Free energy of the spin-½ XXZ model on the stacked square–octagon lattice at T = 10

The infinite stacked square–octagon lattice has sites A, B, C and D in each cell (x,y,z). The bonds are A–A(0,0,1), A–B, A–C, A–D(0,−1,0), B–B(0,0,1), B–C(−1,0,0), B–D, C–C(0,0,1), C–D, D–D(0,0,1) and their translates, where a bare letter means cell 0. Each site has Pauli matrices X, Y, Z, and H is the sum of XᵢXⱼ + YᵢYⱼ + 4 ZᵢZⱼ over bonds. Bound f = −T ln tr e^(−H/T) per site.

Bounds are rounded outwards (lower ones down, upper ones up). Gaps and their scale Δ come from the printed numbers, and Δ is rounded up.

Cover the lattice with copies of a tile of N sites. The product of their Gibbs states gives Nf ≤ −T ln tr e^(−H_tile/T) + ⟨cut bonds⟩ (Gibbs–Bogoliubov).

The tile 1 = A, 2 = B, 3 = C, 4 = D has these levels, with Sᶻ = ΣZᵢ/2.
Sᶻ = 0: on ↑↑↓↓, ↑↓↑↓, ↑↓↓↑, ↓↑↑↓, ↓↑↓↑, ↓↓↑↑, [0, 0, 2, 2, 0, 0; 0, 0, 2, 2, 0, 0; 2, 2, −16, 0, 2, 2; 2, 2, 0, −16, 2, 2; 0, 0, 2, 2, 0, 0; 0, 0, 2, 2, 0, 0] gives −8 − 4√6, −16, 0 (×3), −8 + 4√6
Sᶻ = ±1: on ↑↑↑↓, ↑↑↓↑, ↑↓↑↑, ↓↑↑↑, [0, 2, 2, 0; 2, 0, 0, 2; 2, 0, 0, 2; 0, 2, 2, 0] gives −4, 0 (×2), 4
Sᶻ = ±2: 16
The trace is e^(1.7798) + e^(8/5) + 2e^(2/5) + 7 + e^(−0.1798) + 2e^(−2/5) + 2e^(−8/5) ≈ 23.445, and the cut bonds average zero, so f ≤ −7.8866.

These are the bounds from the most compact tiles found, with times that leave out that search.
N | bonds kept | f ≤ | time
4 | 4 of 10 | −7.8866 | <0.01 s
8 | 12 of 20 | −8.4676 | 0.01 s
12 | 20 of 30 | −8.6770 | 1 s

Now order the sites by z, then y, then x, then letter. Give each a shield, a few earlier sites, and let h be its bonds to earlier sites. By strong subadditivity, f is at least the mean over sites of ⟨h⟩ − T[S(site and shield) − S(shield)]. Each term alone is at least −T ln λmax(R), where R is e^(−h/T) traced over the site.
A has the earlier neighbours D(0,−1,0), A(0,0,−1), and R has eigenvalues 2.000, 2.107, 2.745 (×2). Its shield then grows by C(−1,0,0), C(0,0,−1), B(0,0,−1).
B has the earlier neighbours A, C(−1,0,0), B(0,0,−1), and R has eigenvalues 2.192 (×4), 2.358 (×2), 3.747 (×2). Its shield then grows by D(0,0,−1), A(0,1,−1).
C has the earlier neighbours A, C(0,0,−1), and R has eigenvalues 2.000, 2.107, 2.745 (×2). Its shield then grows by B, B(1,0,−1), D(0,0,−1).
D has the earlier neighbours C, B, D(0,0,−1), and R has eigenvalues 2.192 (×4), 2.358 (×2), 3.747 (×2). Its shield then grows by A(0,1,−1), C(0,1,−1).
So −(5/2) ln(2.745 × 3.747 × 2.745 × 3.747) gives f ≥ −11.66. The Markov entropy decomposition instead minimizes that mean over density matrices that agree wherever their images under H's symmetries overlap, with shields grown to k sites. Its gap to the best tiling's f ≤ −8.6770 is given relative to Δ = 3.62, the most that the best lower bound lets f lie below −T ln 2.
k | unknown averages | f ≥ | gap/Δ | time
2 | 33 | −11.3970 | 75% | 0.3 s
3 | 61 | −11.0078 | 64% | 0.3 s
4 | 187 | −10.6660 | 55% | 0.8 s
5 | 844 | −10.5495 | 52% | 6 s

These are some uncertified averages in the density matrices that attain those bounds, with a dash where none of them holds the sites.
average | k = 2 | k = 3 | k = 5
⟨XX⟩ on A, A(0,0,1) | −0.062 | −0.066 | −0.079
⟨ZZ⟩ on A, A(0,0,1) | −0.758 | −0.785 | −0.796
⟨XX⟩ on A, B | −0.062 | −0.093 | −0.069
⟨ZZ⟩ on A, B | −0.758 | −0.737 | −0.816
⟨XX⟩ on A, D(0,−1,0) | −0.062 | −0.080 | −0.068
⟨ZZ⟩ on A, D(0,−1,0) | −0.758 | −0.772 | −0.829
⟨ZZ⟩ on A, C(−1,0,0) | 0.987 | 0.789 | 0.823
⟨ZZ⟩ on D(0,−1,0), A(0,0,−1) | 0.987 | 0.932 | 0.796
⟨ZZ⟩ on D(0,−1,0), C(−1,0,0) | – | −0.951 | −0.926

With translations as the only lattice symmetry, k = 4 gives −10.8205. For comparison, the high-temperature series −T ln 2 − (45/2)T⁻¹ − 10T⁻² − (1151/4)T⁻³ is no bound. It is set beside the bounds on f here.
T | k = 4 ≥ | tiles ≤ | series
40 | −28.346 | −28.107 | −28.299
20 | −15.320 | −14.650 | −15.049
10 | −10.666 | −8.677 | −9.569
5 | −10.215 | −7.176 | −10.668
5/2 | −10.273 | −6.989 | −30.749